How strongly can an electron–hole liquid bind?

Electrons of charge −1 and principal masses 1, 1 and 20 neutralize holes of charge 1 and principal masses 1, 1 and 3, in three dimensions, with Coulomb forces, in Hartree units. Both are fermions, whose numbers of flavours (spins and valleys, electrons first) are (2, 2), (2, 8), (4, 1), (4, 4) or (12, 1). We bound e, the least energy per hole over all numbers of particles.

The ratios of lower to upper bounds come from the printed numbers, and are rounded up.

Freeze one species, and let the other, with ν flavours and density ρ, move among them. By the Lieb–Thirring inequality its kinetic energy is at least K∫ρ^(5/3), with K = 0.3(6π²/(1.456ν))^(2/3)/m, where the geometric mean mass m is 2.715 for electrons and 1.443 for holes. Each step is rounded to the safe side.

Baxter's inequality bounds the whole Coulomb energy by −pΣ1/Dᵢ, Dᵢ being a moving particle's distance to the nearest frozen one, and p = 3. Add and subtract μ for each moving particle. Minimizing over ρ, the well (p/r − μ)₊ around each frozen particle costs at most w/√μ, with w = (π²/2)(0.6/K)^(3/2)p³. So e ≥ −μ − w/√μ.

Flavours | (2, 2) | (2, 8) | (4, 1) | (4, 4) | (12, 1)
electrons move: K | 0.8232 | 0.8232 | 0.5186 | 0.5186 | 0.2493
w | 82.91 | 82.91 | 165.9 | 165.9 | 497.5
best μ | 12.0 | 12.0 | 19.0 | 19.0 | 39.6
e ≥ | −36.0 | −36.0 | −57.1 | −57.1 | −119
holes move: K | 1.548 | 0.6146 | 2.458 | 0.9757 | 2.458
w | 32.16 | 128.6 | 16.07 | 64.26 | 16.07
best μ | 6.37 | 16.0 | 4.01 | 10.1 | 4.01
e ≥ | −19.2 | −48.2 | −12.1 | −30.4 | −12.1

Thomas–Fermi theory keeps the screening. By Teller's theorem its molecules lie above their separate atoms. For an atom of charge z, any screened potential zχ(br)/r with χ(0) = 1 gives E ≥ −1.6π(0.6/K)^(3/2)z^(5/2)I/√b − z²bJ/2, with I = ∫χ^(5/2)dy/√y and J = ∫χ′²dy. The best b turns that into −cz^(7/3)/K.

χ(y) | I, a Beta function | J | c ≤
(1 − y)⁶, cut at 1 | B(1/2, 16) = 0.4466 | 36/11 | 2.291
(1 − y)⁷, cut at 1 | B(1/2, 37/2) = 0.4149 | 49/13 | 2.287
(1 + y)^(−1) | B(1/2, 2) = 1.3333 | 1/3 | 2.219
(1 + y)^(−6) | B(1/2, 29/2) = 0.4695 | 36/13 | 2.241

By the Lieb–Oxford inequality, exchange and correlation gain at most 1.64∫ρ^(4/3). A share x of the kinetic energy caps that at 1.64²/(4xK) for each moving particle. So e ≥ −a/(1 − x) − s/x, which at best is −(√a + √s)², with the atoms' a = 2.219/K and s = 0.6724/K. Finally, split H = (T₁ + θV) + (T₂ + (1 − θ)V) to use both kinetic energies. Bounds −A and −B go with the coupling's square, so e ≥ −θ²A − (1 − θ)²B, or −AB/(A + B) at best.

Flavours | (2, 2) | (2, 8) | (4, 1) | (4, 4) | (12, 1)
electrons move: a | 2.696 | 2.696 | 4.279 | 4.279 | 8.901
s | 0.8169 | 0.8169 | 1.297 | 1.297 | 2.698
e ≥ | −6.49 | −6.49 | −10.3 | −10.3 | −21.4
holes move: a | 1.434 | 3.611 | 0.9028 | 2.275 | 0.9028
s | 0.4344 | 1.095 | 0.2736 | 0.6892 | 0.2736
e ≥ | −3.45 | −8.69 | −2.18 | −5.47 | −2.18
electrons' θ, by Teller | 0.35 | 0.57 | 0.17 | 0.35 | 0.092
e ≥, both, by Baxter | −12.6 | −20.7 | −9.99 | −19.9 | −11.0
e ≥, both, by Teller | −2.26 | −3.72 | −1.80 | −3.58 | −1.98

From above, distant excitons with a spherical 1s orbital and the direction-averaged reduced mass 180/263 give e ≤ −0.3422. Fermi seas at hole density n give tn^(2/3) − un^(1/3), or −u²/(4t) at best.

Flavours | (2, 2) | (2, 8) | (4, 1) | (4, 4) | (12, 1)
t, kinetic | 3.049 | 1.848 | 3.827 | 1.921 | 3.481
u, exchange | 1.338 | 1.072 | 1.397 | 1.062 | 1.247
e ≤, seas | −0.146 | −0.155 | −0.127 | −0.146 | −0.111
best lower/best upper | 6.61 | 10.9 | 5.27 | 10.5 | 5.79

So the matter is stable, and its binding is known to within a factor that runs from 5.27 to 10.9.